Euler–Rayleigh sums for a confined well in two dimensions

(a) A particle in two dimensions is kept in r < 1, with ψ = 0 at r = 1. It has H = p² − λv, with ħ = 1 and v = (1 − 2r²)². Enclose the coupling λ₁ above which it has a negative level. Also bound the next such coupling λ₂ with the same symmetry.
(b) Enclose the coupling λ₁ above which it has a negative level with angular momentum ℓ = 1. The rest is as in (a).
(c) Enclose the coupling λ₁ above which it has a negative level with angular momentum ℓ = 2. The rest is as in (a).

Bounds are rounded outwards (lower ones down, upper ones up). Gaps and percentages come from the rounded numbers as printed.

(a) The lowest state f is radial. Here ∇²f = f″ + f′/r, with weight r. The wall sets f(1) = 0. The regular solution of −∇²f = λvf is Σ(−λ)ᵏfₖ, with f₀ = 1, and each rⁿ in vfₖ puts rⁿ⁺²/((n + 2)²) into fₖ₊₁. With cₖ = fₖ(1), Σ(−λ)ᵏcₖ is entire of order ½ and equals Π(1 − λ/λⱼ). Newton's identities give sₖ = Σλⱼ⁻ᵏ, and sₖ^(−1/k) < λ₁ < sₖ₋₁/sₖ.

Order 1:
  f₁ = r²/4 − r⁴/4 + r⁶/9
  c₁ = 1/4 − 1/4 + 1/9 = 1/9
  s₁ = c₁ = 1/9
so λ₁ ≥ 9.

Order 2:
  f₂ = r⁴/64 − 5r⁶/144 + 19r⁸/576 − 13r¹⁰/900 + r¹²/324
  c₂ = 1/64 − 5/144 + 19/576 − 13/900 + 1/324 = 41/16200
  s₂ = c₁s₁ − 2c₂ = 1/81 − 41/8100 = 59/8100
so λ₁ ≥ 11.71 and λ₁ ≤ 15.26.

Order 3:
  f₃ = r⁶/2304 − 7r⁸/4608 + 3r¹⁰/1280 − 1027r¹²/518400 + 6247r¹⁴/6350400 − 71r¹⁶/259200 + r¹⁸/26244
  c₃ = 1/2304 − 7/4608 + 3/1280 − 1027/518400 + 6247/6350400 − 71/259200 + 1/26244 = 104879/4115059200
  s₃ = c₁s₂ − c₂s₁ + 3c₃ = 59/72900 − 41/145800 + 104879/1371686400 = 165859/274337280
so λ₁ ≥ 11.8262 and λ₁ ≤ 12.048.

So 11.8262 ≤ λ₁ ≤ 12.0480, a gap of 1.9% of λ₁ itself. Numerically (uncertified) λ₁ ≈ 11.83467. On the same scale the lower bounds 9.0000, 11.7100 and 11.8262 miss it by 24%, 1.1% and 0.072%, and the upper bounds 15.2600 and 12.0480 by 29% and 1.8%.

Removing the first term from s₂, which works best, gives λ₂ ≥ (59/8100 − 1/12.048²)^(−1/2) ≥ 50.3, against about 94.8 (uncertified).

(b) Writing ψ = re^(iθ)f(r) makes f a radial function in 4 dimensions, with ∇²f = f″ + 3f′/r and weight r³. The regular solution of −∇²f = λvf is Σ(−λ)ᵏfₖ, with f₀ = 1, and each rⁿ in vfₖ puts rⁿ⁺²/((n + 2)(n + 4)) into fₖ₊₁.

Order 1:
  f₁ = r²/8 − r⁴/6 + r⁶/12
  c₁ = 1/8 − 1/6 + 1/12 = 1/24
  s₁ = c₁ = 1/24
so λ₁ ≥ 24.

Order 2:
  f₂ = r⁴/192 − r⁶/72 + r⁸/64 − r¹⁰/120 + r¹²/504
  c₂ = 1/192 − 1/72 + 1/64 − 1/120 + 1/504 = 1/1680
  s₂ = c₁s₁ − 2c₂ = 1/576 − 1/840 = 11/20160
so λ₁ ≥ 42.8 and λ₁ ≤ 76.4.

Order 3:
  f₃ = r⁶/9216 − r⁸/2304 + 53r¹⁰/69120 − 13r¹²/17280 + 493r¹⁴/1128960 − 13r¹⁶/90720 + r¹⁸/45360
  c₃ = 1/9216 − 1/2304 + 53/69120 − 13/17280 + 493/1128960 − 13/90720 + 1/45360 = 89/20321280
  s₃ = c₁s₂ − c₂s₁ + 3c₃ = 11/483840 − 1/40320 + 89/6773760 = 5/451584
so λ₁ ≥ 44.86 and λ₁ ≤ 49.28.

So 44.86 ≤ λ₁ ≤ 49.28, a gap of 9.8% of λ₁ itself. Numerically (uncertified) λ₁ ≈ 45.237. On the same scale the lower bounds 24.00, 42.80 and 44.86 miss it by 47%, 5.4% and 0.83%, and the upper bounds 76.40 and 49.28 by 69% and 8.9%.

Removing the first term from s₂, which works best, gives λ₂ ≥ (11/20160 − 1/49.28²)^(−1/2) ≥ 86.4, against about 167.2 (uncertified).

(c) Writing ψ = r²e^(2iθ)f(r) makes f a radial function in 6 dimensions, with ∇²f = f″ + 5f′/r and weight r⁵. The regular solution of −∇²f = λvf is Σ(−λ)ᵏfₖ, with f₀ = 1, and each rⁿ in vfₖ puts rⁿ⁺²/((n + 2)(n + 6)) into fₖ₊₁.

Order 1:
  f₁ = r²/12 − r⁴/8 + r⁶/15
  c₁ = 1/12 − 1/8 + 1/15 = 1/40
  s₁ = c₁ = 1/40
so λ₁ ≥ 40.

Order 2:
  f₂ = r⁴/384 − 11r⁶/1440 + 3r⁸/320 − 23r¹⁰/4200 + r¹²/720
  c₂ = 1/384 − 11/1440 + 3/320 − 23/4200 + 1/720 = 17/67200
  s₂ = c₁s₁ − 2c₂ = 1/1600 − 17/33600 = 1/8400
so λ₁ ≥ 91 and λ₁ ≤ 210.

Order 3:
  f₃ = r⁶/23040 − 13r⁸/69120 + 29r¹⁰/80640 − 1853r¹²/4838400 + 383r¹⁴/1587600 − 173r¹⁶/2016000 + r¹⁸/71280
  c₃ = 1/23040 − 13/69120 + 29/80640 − 1853/4838400 + 383/1587600 − 173/2016000 + 1/71280 = 2663/1862784000
  s₃ = c₁s₂ − c₂s₁ + 3c₃ = 1/336000 − 17/2688000 + 2663/620928000 = 73/77616000
so λ₁ ≥ 102 and λ₁ ≤ 126.6.

So 102.0 ≤ λ₁ ≤ 126.6, a gap of 23% of λ₁ itself. Numerically (uncertified) λ₁ ≈ 105.48. On the same scale the lower bounds 40.0, 91.0 and 102.0 miss it by 62%, 14% and 3.3%, and the upper bounds 210.0 and 126.6 by 99% and 20%.

Removing the first term from s₂, which works best, gives λ₂ ≥ (1/8400 − 1/126.6²)^(−1/2) ≥ 132.8, against about 258.9 (uncertified).